Ising network of six spins with a uniform cavity mode

With Pauli matrices X, Y, Z, and no cut-off on the quanta, whose energy is the unit,
H = h + a†a + gV(a + a†), g = 0.3,
h = X₁ + X₂ + X₃ + X₄ + X₅ + X₆ − 0.25(Z₁Z₂ + Z₁Z₃ + Z₂Z₃ + Z₂Z₆ + Z₃Z₄ + Z₃Z₅ + Z₄Z₅ + Z₅Z₆),
V = Z₁ + Z₂ + Z₃ + Z₄ + Z₅ + Z₆.
Enclose the lowest energy E.

Bounds are rounded outwards (lower ones down, upper ones up). Gaps come from the printed numbers.

h has the lowest level −6.140. With |A|² = A†A, dropping |a + gV|² leaves h − 0.09V² ≥ −7.401, where
V² = 6 + 2(Z₁Z₂ + Z₁Z₃ + Z₁Z₄ + Z₁Z₅ + Z₁Z₆ + Z₂Z₃ + Z₂Z₄ + Z₂Z₅ + Z₂Z₆ + Z₃Z₄ + Z₃Z₅ + Z₃Z₆ + Z₄Z₅ + Z₄Z₆ + Z₅Z₆).
The bound ignores the commutators
C = [h, V] = −2i(Y₁ + Y₂ + Y₃ + Y₄ + Y₅ + Y₆),
D = [V, C] = −4(X₁ + X₂ + X₃ + X₄ + X₅ + X₆),
C†C = 24 + 8(Y₁Y₂ + Y₁Y₃ + Y₁Y₄ + Y₁Y₅ + Y₁Y₆ + Y₂Y₃ + Y₂Y₄ + Y₂Y₅ + Y₂Y₆ + Y₃Y₄ + Y₃Y₅ + Y₃Y₆ + Y₄Y₅ + Y₄Y₆ + Y₅Y₆).

Eigenstates have ⟨[H, Va]⟩ = ⟨(C − V)a − gV²⟩ = 0. Adding cg times this and its adjoint turns the square into |a + g(1 − c)V − gcC|², and leaves h − g²[(1 + c²)V² − c(1 − c)D + c²C†C]. Its lowest level, a lower bound on E for any c, is at least −7.330 at c = 0.05, −7.283 at 0.1, −7.259 at 0.15, −7.261 at 0.2 and −7.289 at 0.25 (near the best of eleven values tried, 20 ms in all). For c = 0.15 the operator is
h − 0.092025V² + 0.011475D − 0.002025C†C = −0.60075 + 0.9541(X₁ + X₂ + X₃ + X₄ + X₅ + X₆) − 0.0162(Y₁Y₂ + Y₁Y₃ + Y₁Y₄ + Y₁Y₅ + Y₁Y₆ + Y₂Y₃ + Y₂Y₄ + Y₂Y₅ + Y₂Y₆ + Y₃Y₄ + Y₃Y₅ + Y₃Y₆ + Y₄Y₅ + Y₄Y₆ + Y₅Y₆) − 0.43405(Z₁Z₂ + Z₁Z₃ + Z₂Z₃ + Z₂Z₆ + Z₃Z₄ + Z₃Z₅ + Z₄Z₅ + Z₅Z₆) − 0.18405(Z₁Z₄ + Z₁Z₅ + Z₁Z₆ + Z₂Z₄ + Z₂Z₅ + Z₃Z₆ + Z₄Z₆).

The adiabatic bound works with the coordinate q = (a + a†)/2 instead. The zero-point energy of an oscillator of frequency κ gives a†a ≥ (1 − κ²)q² − (1 − κ)/2, and what is left can be minimized at each q. The lowest level of h + 0.6qV is concave in q, so it lies above its chords, and its slope is at most 3.6 in size. At q = 0, ±0.4, …, ±2.4 it is at least −6.141, −6.502, −7.328, −8.369, −9.524, −10.749, −12.021. With κ = 0.1 the worst piece is −4.904 − 2.8875q + 0.99q² − 0.45, at q ≈ 1.458, so E ≥ −7.460. A finer and wider grid gives −7.450 at κ = 0.1, and a coherent state at q = 1.5 gives E ≤ −6.976.

Ritz gives −6.491 with 1 quantum, −6.699 with 2, −6.943 with 4 and −7.0512 with 8. From below, E ≥ x if every 64×64 pivot Fₙ = h + n − x − (n + 1)g²VFₙ₊₁⁻¹V is positive, where a completed square shows Fₙ ≥ n/2 for large n. With that and Ritz at 26 quanta, E is in [−7.0541972, −7.0541971] (0.1 s). Relative to the shift from h's level (≈ 0.914) the gaps are 38% (square), 22% (commutator) and 43% (adiabatic).

uncertified means | h | V² | D | C†C
lowest level at c = 0 | −5.56 | 20.50 | 18.17 | 8.45
at c = 0.15 | −5.40 | 22.14 | 17.11 | 9.41
Ritz state, with ⟨a†a⟩ ≈ 1.9 | −5.00 | 24.10 | 15.03 | 20.94

As g varies, with the lower bounds on the left:
g | square | commutator (c) | adiabatic (κ) | E | coherent state
0.075 | −6.193 | −6.176 (0.25) | −6.181 (0.92) | [−6.164, −6.163] | −6.140
0.15 | −6.364 | −6.301 (0.25) | −6.322 (0.65) | [−6.244, −6.243] | −6.140
0.225 | −6.717 | −6.591 (0.25) | −6.653 (0.3) | [−6.445, −6.444] | −6.237
0.3 | −7.401 | −7.259 (0.15) | −7.450 (0.1) | [−7.055, −7.054] | −6.976
0.45 | −10.447 | −10.382 (0.05) | −10.754 (0.05) | [−10.283, −10.282] | −10.260
0.6 | −15.671 | −15.627 (0.05) | −16.063 (0) | [−15.571, −15.570] | −15.561